Positive kernels for the spin-1 chain with Ising couplings (1/2)^(r − 1), short-range XX bonds and single-ion anisotropy

Each site n ∈ ℤ has a spin Sₙ of length 1 (ħ = 1), and

H = Σₙ Σᵣ J(r) SᶻₙSᶻₙ₊ᵣ + Σₙ [2 (SˣₙSˣₙ₊₁ + SʸₙSʸₙ₊₁) + (Sᶻₙ)²],

with J(r) = (1/2)^(r − 1) for every r ≥ 1. Bound the ground-state energy per site, e, with no cut-off on the range.

Bounds are rounded outwards (lower ones down, upper ones up), and each term of a lower bound is rounded down. Gaps and percentages come from the printed numbers.

For a block of ℓ adjacent spins with total spin T, let Q(ℓ) = (Tᶻ)² ≥ 0. Summed over positions, it holds each pair at distance r < ℓ with weight 2(ℓ − r), and each (Sᶻₙ)² with weight ℓ. Since J = 1, 1/2, 1/4, 1/8, 1/16, 1/32, … is convex, the numbers a(ℓ) = [J(ℓ − 1) − 2J(ℓ) + J(ℓ + 1)]/2 are positive: a(4) = 1/32, a(5) = 1/64, a(6) = 1/128, a(7) = 1/256, …. Per site, the sum of a(ℓ)Q(ℓ) over ℓ ≥ 4 is ½G(0) (Sᶻₙ)² + Σᵣ G(r) SᶻₙSᶻₙ₊ᵣ, where G equals J for r ≥ 3 and continues inwards along a straight line, G(2) = 3/8, G(1) = 1/2 and G(0) = 5/8. G is called a positive kernel because this operator is nonnegative.

Taking that operator out of H leaves J − G = 1/2 at r = 1 and 1/8 at r = 2, the short-range terms, and the self-energy −(5/16) (Sᶻₙ)². This is the sum of the translates of

K = (1/4) (Sᶻ₁Sᶻ₂ + Sᶻ₂Sᶻ₃) + (1/8) Sᶻ₁Sᶻ₃ + Sˣ₁Sˣ₂ + Sʸ₁Sʸ₂ + Sˣ₂Sˣ₃ + Sʸ₂Sʸ₃ + (11/48) [(Sᶻ₁)² + (Sᶻ₂)² + (Sᶻ₃)²],

and so at least K's lowest level per site. The sectors of K begin at −2.2953 for total Sᶻ = 0 (7 states), −1.960 for ±1 (6), −0.770 for ±2 (3) and 1.3125 for ±3 (1). The lowest is a root of 72λ³ − 39λ² − 427λ + 96. So e ≥ −2.2953.

A matrix-product state of bond dimension 24, with blocks of over 49 spins bounded piecewise by Cauchy–Schwarz, gives e ≤ −1.957. It has ⟨Q(4)⟩ = 0.64, ⟨Q(5)⟩ = 0.67, ⟨Q(6)⟩ = 0.69, ⟨Q(7)⟩ = 0.72 and ⟨Q(12)⟩ = 0.79. Its Σ a(ℓ)⟨Q(ℓ)⟩ over 4 ≤ ℓ ≤ 49 is 0.042, which is 12% of the gap from −1.957 down to −2.2953.

Using only blocks with ℓ ≥ 6 gives G(0), …, G(4) ≈ 0.2188, 0.1875, 0.15625, 0.1250, 0.0938, so J − G ≈ 0.8125, 0.3438, 0.1250, 0.0312. Sharing each remaining term unevenly among its copies on five spins gives

K = −0.2 Sᶻ₁Sᶻ₂ + 0.6 Sᶻ₂Sᶻ₃ + 0.5125 Sᶻ₃Sᶻ₄ − 0.1 Sᶻ₄Sᶻ₅ − 0.1 Sᶻ₁Sᶻ₃ + 0.5438 Sᶻ₂Sᶻ₄ − 0.1 Sᶻ₃Sᶻ₅ + 0.0625 Sᶻ₁Sᶻ₄ + 0.0625 Sᶻ₂Sᶻ₅ + 0.0312 Sᶻ₁Sᶻ₅ + 0.5 (Sˣ₁Sˣ₂ + Sʸ₁Sʸ₂) + 0.5 (Sˣ₂Sˣ₃ + Sʸ₂Sʸ₃) + 0.5 (Sˣ₃Sˣ₄ + Sʸ₃Sʸ₄) + 0.5 (Sˣ₄Sˣ₅ + Sʸ₄Sʸ₅) − 0.1 (Sᶻ₁)² + 0.4 (Sᶻ₂)² + 0.2906 (Sᶻ₃)² + 0.4 (Sᶻ₄)² − 0.1 (Sᶻ₅)².

The lowest sectors of K begin at −2.07562 for total Sᶻ = 0, −2.017 for ±1, −1.796 for ±2 and −1.182 for ±3. So e ≥ −2.0757 − 0.0002 (rounding of the couplings) = −2.0759.

Below, couplings that fit in a cluster are bounded by minimizing over density matrices with equal left and right marginals. The longer ones are each set to their least value, −J(r), or absorbed in a kernel that equals J at those distances. It is the straight line, or an optimized one that may hold any squares of weighted sums of 25 adjacent spins. A gap is the distance to −1.957 as a fraction of that bound's depth below the infinite-temperature energy of 2/3.

spins | ΣJ beyond the cluster | bond by bond | gap | straight line | gap | optimized | gap | its time
3 | 0.50 | −2.818 | 33% | −2.263 | 12% | −2.239 | 11% | 0.1 s
4 | 0.25 | −2.416 | 17% | −2.138 | 6.9% | −2.124 | 6.4% | 0.1 s
5 | 0.13 | −2.212 | 9.7% | −2.073 | 4.4% | −2.065 | 4.1% | 0.5 s

Altogether −2.065 ≤ e ≤ −1.957. The lower bound comes from the table's optimized entry for five spins, by a separate certificate that is not printed. On five spins the optimized kernel leaves a gap of 0.108, 2.4 times smaller than the 0.255 from bounding far bonds one by one. The kernels there, and the uncertified means of SᶻₙSᶻₙ₊ᵣ, are:

r | J | straight-line G | optimized G | mean with the optimized G | in the trial state
0 | – | 0.219 | 0.315 | – | –
1 | 1.0 | 0.188 | 0.294 | −0.194 | −0.182
2 | 0.50 | 0.156 | 0.242 | −0.030 | −0.016
3 | 0.25 | 0.125 | 0.178 | −0.030 | −0.009
4 | 0.13 | 0.094 | 0.114 | −0.194 | −0.004